Quantum Max Cut on a tree with 10 vertices

On 10 qubits, hᵢⱼ = (1 − SWAPᵢⱼ)/2 projects on a singlet. Bound the top eigenvalue λ of Σ hᵢⱼ over the 9 edges 1–2, 2–3, 2–4, 4–5, 5–6, 6–7, 7–8, 7–9, 9–10.

Bounds are rounded outwards (lower ones down, upper ones up). Percentages come from the printed bounds, and the share of λ that the matching achieves is rounded down.

Any state's score bounds λ from below. A maximum cut, {1,3,4,6,8,9} | {2,5,7,10}, takes every edge, and scores 9/2 as a product state. Singlets on the matching 2–4, 5–6, 7–8, 9–10 leave 1/4 on the other edges, and score 4 + 5/4 = 5.25.

From above, a star of d edges has Σh ≤ (d+1)/2, so the positive parts of 2⟨h⟩ − 1 form a fractional matching. Its dual, yᵢ + yⱼ ≥ 1 with y = 1 on {2,5,7,9} (0 elsewhere), gives λ ≤ (9 + 4)/2 = 6.5.

Squares of Hermitian operators are nonnegative, and expand by h² = h and {hᵢⱼ, hᵢₖ} = (hᵢⱼ + hᵢₖ − hⱼₖ)/2.
  (2 − (h₁,₂ + h₂,₃ + h₂,₄))² = 4 − 2(h₁,₂ + h₂,₃ + h₂,₄) − 0.5(h₁,₃ + h₁,₄ + h₃,₄), weight 30
  (3 − 2(h₄,₅ + h₅,₆))² = 9 − 6(h₄,₅ + h₅,₆) − 2h₄,₆, weight 10
  (5 − 3(h₆,₇ + h₇,₈) − h₇,₉)² = 25 − 15(h₆,₇ + h₇,₈) − 6h₇,₉ − 4.5h₆,₈ − 1.5(h₆,₉ + h₈,₉), weight 4
  (5 − 2h₇,₉ − 4h₉,₁₀)² = 25 − 12h₇,₉ − 20h₉,₁₀ − 4h₇,₁₀, weight 3
The weighted sum is ≥ 0, with constant 30×4 + 10×9 + 4×25 + 3×25 = 385. Dropping non-edges, each coefficient of −h should reach 60:
  1–2, 2–3: 30×2 = 60
  2–4: 30×2 = 60
  4–5: 10×6 = 60
  5–6: 10×6 = 60
  6–7: 4×15 = 60
  7–8: 4×15 = 60
  7–9: 4×6 + 3×12 = 60
  9–10: 3×20 = 60
So λ ≤ 385/60 < 6.4167.

Diagonalization certifies 6.20335 ≤ λ ≤ 6.20336. Measured from the lower end, the stars are 4.8% off and these squares 3.4%. At level k of a hierarchy, a semidefinite program finds the best sum of squares of degree-k polynomials in Paulis or swaps:
  Pauli level 1 (37 moments): λ ≤ 9.0001, 45% off
  swap level 1 (471 moments, 0.1 s): λ ≤ 6.2453, 0.68% off
  Pauli level 2 (471 moments, 0.3 s): λ ≤ 6.2135, 0.16% off
  swap level 1 plus products of two edges (772 moments, 0.5 s): λ ≤ 6.20379, 0.0071% off

Uncertified ⟨h⟩ at swap level 1 (in brackets, the top eigenstate), for one edge of each symmetry class: 0.69 (0.70) on 1–2, 0.59 (0.56) on 2–4, 0.73 (0.72) on 4–5, 0.72 (0.72) on 5–6, 0.61 (0.57) on 6–7, 0.80 (0.82) on 7–8, 0.49 (0.48) on 7–9, 0.93 (0.94) on 9–10. The relaxation puts 4.010 on the 10 pairs within {6…10}, where a total spin ≥ 1/2 allows (5 − 1)(5 + 3)/8 = 4. That constraint alone gives 6.2443, closing 2% of the gap.

Total spin 5 scores 0. For each lower total spin S, the top eigenvalue, and its bound from swap level 1 with ⟨hS²⟩ = S(S+1)⟨h⟩ imposed:
  S = 4, irrep [9,1], dimension 10 − 1 = 9: 2.186; bound 2.206
  S = 3, irrep [8,2], dimension 45 − 10 = 35: 4.259; bound 4.312
  S = 2, irrep [7,3], dimension 120 − 45 = 75: 5.502; bound 5.645
  S = 1, irrep [6,4], dimension 210 − 120 = 90: 6.203; bound 6.245
  S = 0, irrep [5,5], dimension 252 − 210 = 42: 6.005; bound 6.049
Only S = 1 has a bound reaching λ.

By the printed squares alone, the matching achieves 5.25/6.4167 ≥ 81.8% of λ.